A Delsarte–Yudin test of the axes through an extended cyclic code of length 9 and dimension 6 over GF(3) as a ground state of −r on ℝP¹⁷

N = 729 undirected axes in ℝ¹⁸ act as classical particles. Two at an angle θ have the distance r = sin θ. The energy E sums −r over all 265356 pairs, and E₀ is its minimum. The candidate is the axes through the sequences of length 8 over GF(3) that obey the linear recurrence with characteristic polynomial z⁶ + 2z⁵ + 2z⁴ + 2z² + z + 1, each followed by its sum, with each symbol replaced by a vertex of an equilateral triangle centred at 0 and the whole vector normalized.

Bounds are rounded outwards (lower ones down, upper ones up). Unlike other decimals, differences from a bound (also as percentages) use its printed value.

Words that differ in w places have the inner product 1 − (1/6)w. The code is linear, and listing it gives each word's partners as 24 at w = 3, 108 at w = 4, 108 at w = 5, 192 at w = 6, 216 at w = 7, 54 at w = 8, 26 at w = 9. For axes these inner products are squared.

With t = cos²θ, a pair has f(t) = −(1 − t)^(1/2). The zonal polynomials of ℝP¹⁷ are P₁ = (18t − 1)/17, P₂ = (440t² − 120t + 3)/323, P₃ = (4576t³ − 2640t² + 330t − 5)/2261, … Decimals are calculated from unrounded values, and then rounded.
t | partners n | f | P₁ | P₂ | P₃
0 | 192 | −1 | −1/17 | 3/323 | −5/2261
1/36 | 324 | −0.9860133 | −1/34 | 1/52326 | 232/235467
1/9 | 162 | −0.94280904 | 1/17 | −397/26163 | 3901/1648269
1/4 | 50 | −0.8660254 | 7/34 | 1/646 | −16/2261
So E/N = ½ Σ n f = −353.75232. The candidate's structure factors S_k = 1 + Σ n P_k are S₁ = 0, S₂ = 132/323, S₃ = 6269/6783, so it's a 1-design. Any configuration's S_k are sums of squares, and for h = Σ c_k P_k,
2E/N = 729c₀ − h(1) + Σ n (f − h) + Σ_(k≥1) c_k S_k.
A bound needs h ≤ f and c₁, c₂, … ≥ 0.

Interpolating f at its own 0, 1/36, 1/36, 1/9, 1/9, 1/4, 1/4 gives Newton coefficients −1, 0.5035213, 0.12856505, 0.069634088, 0.047866779, 0.042039956, 0.040275583, and h = −0.97103319 + 0.51104841 P₁ + 0.1310772 P₂ + 0.064490526 P₃ + 0.034639696 P₄ + 0.014893146 P₅ + 0.0033923525 P₆. It proves E₀/N ≥ −353.8359, and misses the candidate by (c₂S₂ + c₃S₃ + c₄S₄ + c₅S₅ + c₆S₆)/2 ≈ 0.084.

In an ideal 2-design, the 728 partners would have Σt = 79/2, Σt² = 203/40. Radau quadrature puts them at 0 and the root of 1580t − 203, that is at 0, 0.1285, with weights 420.56, 307.44. Let h touch f nearby. The divided differences of f at 0, 1/7, 1/7 are
order 0: −1, −0.9258201, −0.9258201
order 1: 0.5192593, 0.54006172
order 2: 0.14561696
Newton's products expand as
t = 1/18 + (17/18) P₁
t(t − 1/7) = 1/2520 + (85/693) P₁ + (323/440) P₂
So h = −0.97109448 + 0.50827223 P₁ + 0.10689609 P₂. The slack f − h = t(t − 1/7)² f⁽³⁾(ξ)/6 is nonnegative, like every derivative of f. Hence E₀/N ≥ (729c₀ − h(1))/2 ≈ (729 × (−0.97109448) − (−0.35592616))/2, and
−353.7860 ≤ E₀/N ≤ −353.7523.

These bounds differ by 0.0337, which is 11% of the 0.296 saved over random positions. Of the slack, 13.6% comes from t = 1/36, 2.2% from t = 1/9, 19.3% from t = 1/4 and 64.9% from S₂.

Lower degrees give −353.99 (degree 1, contacts at 0.054).